Three biased qubits on a chain with ZZ coupling, and one mode with transverse coupling

With Pauli matrices X, Y, Z and an untruncated oscillator a, in units of a's quantum,
H = 0.1(X₁ + X₂ + X₃) + 0.5(Z₁ + Z₂) + Z₃ + 0.5(Z₁Z₂ + Z₂Z₃) + a†a + 0.6(X₁ − X₂ + X₃)(a + a†).
Bound the ground energy E from below, by sums of squares and by constraints on the ground state's moments.

Bounds are rounded outwards (lower ones down, upper ones up). Gaps and percentages come from the printed numbers, unless stated otherwise.

H is real. A Ritz state with up to 20 quanta gives E ≤ −3.68964043, which is S ≈ 1.67 below the uncoupled level at −2.018. Dropping the square A†A with A = 0.6(X₁ − X₂ + X₃) + a leaves −1.08 + 0.1(X₁ + X₂ + X₃) + 0.5(Z₁ + Z₂) + Z₃ + 0.72(X₁X₂ − X₁X₃ + X₂X₃) + 0.5(Z₁Z₂ + Z₂Z₃), so E ≥ −4.0523, a gap of 0.22 S.

Any other squares A†A may be dropped too, if what remains acts on the qubits alone. Letting A combine a, a† and qubit operators of the same symmetry gives −3.7227, closing 91% of that gap. Further terms in A, the best pair first, with the runners-up in brackets:
X₁X₃a and X₁X₃a†: −3.6954, 98% closed (in their place, the pair with X₂X₃a would reach about −3.7007 and that with Z₁Z₂a −3.7074).
X₂Z₃a and X₂Z₃a†: −3.6922, 99% closed (in their place, the pair with iX₁X₂Y₃a would reach about −3.6922 and that with iY₃a −3.6923).

Allowing every A that is linear in the oscillator is the same as minimizing ⟨H⟩ over moments of degree 2 with all ⟨A†A⟩ ≥ 0, and gives −3.68983. An eigenstate also has ⟨[H, O]⟩ = 0, which that optimum violates. Of the most violated cases, these four gain most, with shares from unrounded bounds:
[H, Y₁Y₂a] = −0.6i(Y₁Z₂ − Z₁Y₂) − 0.6Y₁Y₂X₃ − i(X₁Y₂a + Y₁X₂a) − Y₁Y₂a + 0.2i(Y₁Z₂a + Z₁Y₂a) − iY₁X₂Z₃a − 1.2i(Y₁Z₂a² + Y₁Z₂a†a − Z₁Y₂a² − Z₁Y₂a†a) has the mean −0.0069. Imposed alone, it closes 2.8% of what is left.
[H, Z₁Z₂a] = −0.6i(Y₁Z₂ − Z₁Y₂) − 0.6Z₁Z₂X₃ − 0.2i(Y₁Z₂a + Z₁Y₂a) − Z₁Z₂a − 1.2i(Y₁Z₂a² + Y₁Z₂a†a − Z₁Y₂a² − Z₁Y₂a†a) has the mean −0.0062. Imposed alone, it closes 2.4% of what is left.
[H, Z₁Z₃a] = −0.6i(Y₁Z₃ + Z₁Y₃) + 0.6Z₁X₂Z₃ − 0.2i(Y₁Z₃a + Z₁Y₃a) − Z₁Z₃a − 1.2i(Y₁Z₃a² + Y₁Z₃a†a + Z₁Y₃a² + Z₁Y₃a†a) has the mean 0.0062. Imposed alone, it closes 2.3% of what is left.
[H, Y₁Y₂X₃a] = −0.6Y₁Y₂ − 0.6i(Y₁Z₂X₃ − Z₁Y₂X₃) − i(X₁Y₂X₃a + Y₁X₂X₃a) − Y₁Y₂X₃a + 2iY₁Y₂Y₃a + 0.2i(Y₁Z₂X₃a + Z₁Y₂X₃a) − 1.2i(Y₁Z₂X₃a² + Y₁Z₂X₃a†a − Z₁Y₂X₃a² − Z₁Y₂X₃a†a) has the mean 0.0065. Imposed alone, it closes 2.3% of what is left.
A ground state has ⟨O†[H, O]⟩ ≥ 0 as well, since O cannot lower its energy. One case limits the fourth moment:
O = a²: ⟨1.2(X₁a†²a − X₂a†²a + X₃a†²a) + 2a†²a²⟩ ≤ 0.

In the table O runs over the products whose commutator fits the degree, and ⟨Oᵢ†[H, Oⱼ]⟩ is a positive matrix. A row keeps the bound from a subset of its constraints if that came out higher.
constraints | moments | lower bound | gap/S | time
degree 2: squares | 199 | −3.68983 | 1.1e-4 | 60 ms
and [H, O] | 199 | −3.6896415 | 6.4e-7 | 0.1 s
and O†[H, O] | 199 | −3.68964060 | 1.0e-7 | 0.8 s
degree 4: squares alone | 491 | −3.68983 | 1.1e-4 | 0.9 s
and O†[H, O] for O = a² | 491 | −3.689733 | 5.5e-5 | 0.7 s
and [H, O] | 491 | −3.68964111 | 4.1e-7 | 0.9 s
and O†[H, O] | 491 | −3.68964060* | 1.0e-7 | 20 s
*Proved, but the solver was too inaccurate to tell whether these constraints give more.
Squares of degree 4 alone gain nothing, as their quartic terms cannot cancel. The solver's residuals are bounded with the ground state's ‖aᵏψ‖ ≤ 1.8ᵏ, which follows from taking those powers for O.

With ⟨H⟩ held below the Ritz bound, the sixth row encloses these moments of the equal mixture of ground states:
moment | first row's optimum (uncertified) | proved
⟨X₁⟩ | −0.959 | [−0.9653, −0.9649]
⟨Z₁⟩ | −0.215 | [−0.2148, −0.2147]
⟨X₂⟩ | 0.975 | [0.9804, 0.9808]
⟨Z₂⟩ | −0.080 | [−0.0806, −0.0805]
⟨X₃⟩ | −0.892 | [−0.8975, −0.8972]
⟨Z₃⟩ | −0.414 | [−0.4137, −0.4136]
⟨Z₁Z₂⟩ | −0.108 | [−0.1067, −0.1066]
⟨Z₂Z₃⟩ | −0.067 | [−0.0667, −0.0665]
⟨X₁a⟩ | −1.657 | [−1.6580, −1.6578]